When does the well r e^(−r) + 4e^(−4r) first bind in the s wave? Pointwise and averaged bounds

Take H = −∇² − g v(r) (ħ = 1, mass ½) in the continuum in three dimensions, with v(r) = r e^(−r) + 4e^(−4r). Bound states with ℓ = 0 appear at g = g₁, g₂, …. Write the radial function at zero energy as f/r, and bound g₁ by iterating from f₀ = 1. Compare the start 1 − e^(−r), and the case of v multiplied by e^(−r).

Bounds are rounded outwards (lower ones down, upper ones up), and Temple's parameter ρ is rounded down. Errors and gaps come from the printed numbers.

Let h = Gf be the bounded solution of −h″ = v f with h(0) = 0. G has a positive kernel and eigenvalues 1/gⱼ, so g₁ lies between the extremes of f/Gf for any positive f (Collatz–Wielandt). Put fₙ₊₁ = Gfₙ.

v f₀ = r e^(−r) + 4e^(−4r)
f₁ = 9/4 − (2 + r)e^(−r) − e^(−4r)/4
f₀/f₁ has its minimum 1/(9/4) = 4/9 ≈ 0.44444 at r = ∞, and diverges at r = 0.
v f₁ = 9r e^(−r)/4 − (2r + r²)e^(−2r) + 9e^(−4r) − (8 + 17r/4)e^(−5r) − e^(−8r)
f₂ = 30271/8000 − (9/2 + 9r/4)e^(−r) + (7/8 + r + r²/4)e^(−2r) − 9e^(−4r)/16 + (97/250 + 17r/100)e^(−5r) + e^(−8r)/64
f₁/f₂ has its minimum (9/4)/(30271/8000) = 18000/30271 ≈ 0.59463 at r = ∞, and has its maximum, from the slopes, 2/(371/200) = 400/371 ≈ 1.0782 at r = 0. Then f₃ and f₄ are found in the same way, but not written out.

G is symmetric, so aᵢ₊ⱼ = ∫₀^∞ v fᵢ fⱼ dr depends only on i + j, and each aₖ/aₖ₊₁ is a Rayleigh quotient above g₁.
a₀ = 1 + 1 = 2
a₁ = 9/4 − 1/2 − 1/4 + 9/4 − 8/5 − 17/100 − 1/8 = 371/200 = 1.855, a₀/a₁ = 400/371 ≈ 1.078167
a₂ = 9751/3600 ≈ 2.708611, a₁/a₂ = 954/1393 ≈ 0.6848528
a₃ ≈ 4.158663, a₂/a₃ ≈ 0.6513178
a₄ ≈ 6.433534, a₃/a₄ ≈ 0.6464041

Temple's inequality needs a number ρ ≤ g₂. Here Tr G = ∫ r v dr = 9/4 = 2.25, so g₁ ≤ a₁/a₂ ≤ 0.6849 gives g₂ ≥ 1/(9/4 − 1/0.6849) ≥ 1.26. With ρ = 1.26, g₁ ≥ (ρaₖ₊₁ − aₖ)/(ρaₖ₊₂ − aₖ₊₁) if the numerator is positive, and k = 0 gives about 0.337300/1.55785. The row for fₙ gives the extremes of fₙ₋₁/fₙ, and then Temple's lower and Rayleigh's upper bound from the unrounded moments up to a₂ₙ, each pair with its relative gap.

iterate | least ratio | greatest | gap/g₁ | Temple | Rayleigh | gap/g₁
f₁ | 0.444 | none | open | 0.216 | 0.685 | 73%
f₂ | 0.594 | 1.079 | 75% | 0.6412 | 0.6465 | 0.82%
f₃ | 0.634 | 0.685 | 7.9% | 0.64527 | 0.645433 | 0.025%
f₄ | 0.6431 | 0.6514 | 1.3% | 0.6453959 | 0.6454011 | 0.00081%

A validated node count gives 0.64539995 < g₁ < 0.64539996, and g₂ ≈ 3.524. Measured from the middle of that interval, the last step divided the least ratio's error by 5.0 and Rayleigh's by 29. Knowing g₂ ≥ 3.52 would raise Temple's bound at f₂ to 0.64529, and cut its error from 0.65% to 0.017%.

Starting instead from f₀ = 1 − e^(−r):
v f₀ = r e^(−r) − r e^(−2r) + 4e^(−4r) − 4e^(−5r)
f₁ = 46/25 − (2 + r)e^(−r) + (1/4 + r/4)e^(−2r) − e^(−4r)/4 + 4e^(−5r)/25
f₀/f₁ has its minimum 1/(46/25) = 25/46 ≈ 0.54348 at r = ∞, and has its maximum, from the slopes, 1/(19/20) = 20/19 ≈ 1.0526 at r = 0.
v f₁ = 46r e^(−r)/25 − (2r + r²)e^(−2r) + (r/4 + r²/4)e^(−3r) + 184e^(−4r)/25 − (8 + 17r/4)e^(−5r) + (1 + 29r/25)e^(−6r) − e^(−8r) + 16e^(−9r)/25
f₂ = 1908251/648000 − (92/25 + 46r/25)e^(−r) + (7/8 + r + r²/4)e^(−2r) − (1/27 + 7r/108 + r²/36)e^(−3r) − 23e^(−4r)/50 + (97/250 + 17r/100)e^(−5r) − (26/675 + 29r/900)e^(−6r) + e^(−8r)/64 − 16e^(−9r)/2025
f₁/f₂ has its minimum (46/25)/(1908251/648000) = 1192320/1908251 ≈ 0.62482 at r = ∞, and has its maximum, from the slopes, (19/20)/(7297/5400) = 5130/7297 ≈ 0.70303 at r = 0.
a₀ = 1 − 1/2 + 1/9 + 1 − 8/5 + 2/3 = 61/90 ≈ 0.6777778
a₁ = 21678667/21168000 ≈ 1.024124, a₀/a₁ = 14347200/21678667 ≈ 0.6618119
a₂ ≈ 1.579589, a₁/a₂ ≈ 0.6483487
So a₁/a₂ gives g₁ ≤ 0.6484, an error of 0.46% instead of 6.1%, and f₁/f₂ lies between 0.624 and 0.704, a gap of 12% instead of 75%.

For v multiplied by e^(−r), from f₀ = 1:
v f₀ = r e^(−2r) + 4e^(−5r)
f₁ = 41/100 − (1/4 + r/4)e^(−2r) − 4e^(−5r)/25
f₀/f₁ has its minimum 1/(41/100) = 100/41 ≈ 2.4390 at r = ∞, and diverges at r = 0.
v f₁ = 41r e^(−2r)/100 − (r/4 + r²/4)e^(−4r) + 41e^(−5r)/25 − (1 + 29r/25)e^(−7r) − 16e^(−10r)/25
f₂ = 13265167/109760000 − (41/400 + 41r/400)e^(−2r) + (7/512 + r/32 + r²/64)e^(−4r) − 41e^(−5r)/625 + (233/8575 + 29r/1225)e^(−7r) + 4e^(−10r)/625
f₁/f₂ has its minimum (41/100)/(13265167/109760000) = 45001600/13265167 ≈ 3.3925 at r = ∞, and has its maximum, from the slopes, (21/20)/(138401/784000) = 823200/138401 ≈ 5.9479 at r = 0.
a₀ = 1/4 + 4/5 = 21/20 = 1.05
a₁ = 41/400 − 1/64 − 1/128 + 41/125 − 1/7 − 29/1225 − 8/125 = 138401/784000 ≈ 0.1765319, a₀/a₁ = 823200/138401 ≈ 5.947934
a₂ ≈ 0.0431709731, a₁/a₂ ≈ 4.089134
a₃ ≈ 0.0111425914, a₂/a₃ ≈ 3.874410
a₄ ≈ 0.00290845932, a₃/a₄ ≈ 3.831098
Tr G = 41/100 = 0.41 and g₁ ≤ a₁/a₂ ≤ 4.09 allow ρ = 6.04. Temple's quotient at f₂ is about 0.0241303/0.00642450, so the moments give 3.755 ≤ g₁ ≤ 3.832, while f₁/f₂ lies between 3.39 and 5.95. These gaps are 2.0% and 67% of the node count's g₁ ≈ 3.818.